Handy–Bessis bounds for a linear rotor in the potential 8 cos θ − 3 cos²θ − 12 cos⁴θ, with M = 0

A linear rigid rotor at an angle θ to a field has H = J² + V, with V = 8 cos θ − 3 cos²θ − 12 cos⁴θ, in units of its rotational constant. Its angular momentum about the field is M = 0, and J is not truncated. Bound the lowest level of this sector, E₀.

Bounds, including derived ones, are rounded outwards (lower ones down, upper ones up). Widths and widening factors come from the printed numbers.

Let z = cos θ, with a prime for d/dz. The lowest state has no node, so μₜ = ∫zᵗψ dz are the moments of a positive measure. For a test function h, (H − E)h = R with
  R = (z² − 1)h″ + 2zh′ + (−12z⁴ − 3z² + 8z − E)h.
At E = E₀, ∫Rψ dz = 0. Taking h = zᵗ gives
  −12μₜ₊₄ − 3μₜ₊₂ + 8μₜ₊₁ + [t(t + 1) − E]μₜ − t(t − 1)μₜ₋₂ = 0
With μ₀ = 1, in terms of E, μ₁, μ₂ and μ₃,
  μ₄ = (−E + 8μ₁ − 3μ₂)/12
  μ₅ = (2μ₁ − Eμ₁ + 8μ₂ − 3μ₃)/12
  μ₆ = (−8 + E − 8μ₁ + 27μ₂ − 4Eμ₂ + 32μ₃)/48
  μ₇ = (−8E − 14μ₁ + 3Eμ₁ − 48μ₂ + 153μ₃ − 12Eμ₃)/144

Their Hankel matrix must be positive, also when weighted by 1 − z². For instance,
  μ₂μ₄ − μ₃² = (−Eμ₂ + 8μ₁μ₂ − 3μ₂² − 12μ₃²)/12 ≥ 0
Where that fails, some h has R > 0, which the integral above forbids at E₀. At E = −15.4,
  h = z⁴ + z³ + 0.5z² + 0.2z + 0.16
  h′ = 4z³ + 3z² + z + 0.2
  h″ = 12z² + 6z + 1
  R = −12z⁸ − 12z⁷ − 9z⁶ + 2.6z⁵ + 39.98z⁴ + 30.8z³ − 0.18z² − 1.24z + 1.464
R is positive for −1 < z < 1, with minimum 0.077 at z ≈ −0.688. As h > 0 too, the local energy E + R/h exceeds E, and E₀ > −15.4 (Barta).
At E = −13.68,
  h = z⁸ − z⁶ − z⁵ + 0.8z⁴ + 0.4z² − 0.11z + 0.074
  h′ = 8z⁷ − 6z⁵ − 5z⁴ + 3.2z³ + 0.8z − 0.11
  h″ = 56z⁶ − 30z⁴ − 20z³ + 9.6z² + 0.8
  R = −12z¹² + 9z¹⁰ + 20z⁹ + 79.08z⁸ − 5z⁷ − 126.88z⁶ − 35.96z⁵ + 54.856z⁴ + 23.53z³ − 2.83z² − 1.1328z + 0.21232
R is positive for −1 < z < 1. Also h > 0, so E₀ > −13.68.
At E = −11,
  h = −z⁴ + 2z³ + 2z² + 1.3z + 0.43
  h′ = −4z³ + 6z² + 4z + 1.3
  h″ = −12z² + 12z + 4
  R = 12z⁸ − 24z⁷ − 21z⁶ − 29.6z⁵ − 26.16z⁴ + 58.1z³ + 55.11z² + 8.34z + 0.73
R is positive for −1 < z < 1, with minimum 0.098 at z ≈ −0.809. Here h changes sign at z ≈ −0.474. Kept only where h < 0, so that hR < 0, the test function is a trial state of energy below E, so E₀ < −11.
At E = −13.58,
  h = −z⁸ + z⁶ + 1.3z⁵ − 0.4z⁴ + 0.34z³ − 0.2z² + 0.27z − 0.01
  h′ = −8z⁷ + 6z⁵ + 6.5z⁴ − 1.6z³ + 1.02z² − 0.4z + 0.27
  h″ = −56z⁶ + 30z⁴ + 26z³ − 4.8z² + 2.04z − 0.4
  R = 12z¹² − 9z¹⁰ − 23.6z⁹ − 83.78z⁸ + 0.02z⁷ + 125.58z⁶ + 49.194z⁵ − 39.992z⁴ − 19.7128z³ + 3.074z² + 2.0866z + 0.2642
R is positive for −1 < z < 1, with minimum 0.0020 at z ≈ −0.937. Here h changes sign at z ≈ 0.0380, so E₀ < −13.58.
The table has the best bounds found as more moments are used, each with an exactly checked h. Diagonalization guides the search for E. The interval's width is relative to the first excitation energy in this sector, E₁ − E₀ ≈ 12.7.

moments up to | matrix size | E₀ | width | seconds
z⁴ | 3 | [−23.1, 2.6] | 2.0 | 0.03
z⁶ | 4 | [−17.6, −2.5] | 1.2 | 0.03
z⁸ | 5 | [−14.9, −11.8] | 0.24 | 0.03
z¹⁰ | 6 | [−13.89, −13.36] | 0.042 | 0.04
z¹² | 7 | [−13.666, −13.594] | 0.0057 | 0.05
z¹⁴ | 8 | [−13.6330, −13.6253] | 6.1×10⁻⁴ | 0.05
z¹⁶ | 9 | [−13.62937, −13.62869] | 5.4×10⁻⁵ | 0.07
z²⁰ | 11 | [−13.6290271, −13.6290238] | 2.6×10⁻⁷ | 0.1
z²⁴ | 13 | [−13.6290255, −13.6290254] | 7.9×10⁻⁹ | 0.2

With moments up to z¹⁰: leaving out the matrix weighted by 1 − z² widens the interval to [−49.2, −10.0], by a factor of 74.

E₀ is concave in the coefficient of z² in V, with slope ⟨z²⟩. The same method gives E₀ ≥ −14.425195 at −4 and E₀ ≥ −12.837725 at −2. The chords to E₀ ≤ −13.6290254 at −3 put ⟨z²⟩ in [0.7913, 0.7962], and diagonalization gives 0.7938.

Perturbation theory about the free rotor multiplies its lowest state by 1 + h₁ + h₂ + …, with
  h₁ = −4z + 1.7z² + 0.6z⁴
  h₂ = (−176400z + 139896z² − 106400z³ + 24063z⁴ − 36960z⁵ + 13900z⁶ + 2100z⁸)/21000
Its partial sums, of the terms as rounded, compare with the best bounds on E₀ as follows.

order | energy term | sum | (sum − nearer bound)/(E₁ − E₀)
0 and 1 | −3.4 | −3.40 | 0.81
2 | −11658/875 ≈ −13.32 | −16.72 | −0.24
3 | ≈ −33.18 | −49.90 | −2.9
4 | ≈ −20.29 | −70.19 | −4.5
5 | ≈ 279.84 | 209.65 | 18

Let E* be the lowest level for M = 1. With test functions (1 − z²)^(1/2) h,
  R = (z² − 1)h″ + 4zh′ + (−12z⁴ − 3z² + 8z + 2 − E)h
  −12μₜ₊₄ − 3μₜ₊₂ + 8μₜ₊₁ + [(t + 1)(t + 2) − E]μₜ − t(t − 1)μₜ₋₂ = 0
  μ₄ = (2 − E + 8μ₁ − 3μ₂)/12
  μ₅ = (6μ₁ − Eμ₁ + 8μ₂ − 3μ₃)/12
  μ₆ = (−10 + E − 8μ₁ + 51μ₂ − 4Eμ₂ + 32μ₃)/48
At E = −5.8,
  h = z⁶ − 0.3z³ + 0.5z² − 0.17z + 0.14
  h′ = 6z⁵ − 0.9z² + z − 0.17
  h″ = 30z⁴ − 1.8z + 1
  R = −12z¹⁰ − 3z⁸ + 11.6z⁷ + 55.8z⁶ + 2.94z⁵ − 35.58z⁴ − 3.23z³ + 7.12z² + 0.914z + 0.092
R is positive for −1 < z < 1, with minimum 0.063 at z ≈ −0.0640. Also h > 0, so E* > −5.8.
At E = −4.8,
  h = −z⁶ + z⁵ + z³ − 0.7z² + 0.7z − 0.16
  h′ = −6z⁵ + 5z⁴ + 3z² − 1.4z + 0.7
  h″ = −30z⁴ + 20z³ + 6z − 1.4
  R = 12z¹⁰ − 12z⁹ + 3z⁸ − 23z⁷ − 44.4z⁶ + 35.4z⁵ + 42.02z⁴ − 2.9z³ − 5.68z² + 0.28z + 0.312
R is positive for −1 < z < 1, with minimum 0.019 at z ≈ −0.326. Here h changes sign at z ≈ 0.272, so E* < −4.8.
Moments up to z²⁴ put E* in [−5.1931135, −5.1931134], and E* − E₀ in [8.4359119, 8.4359121].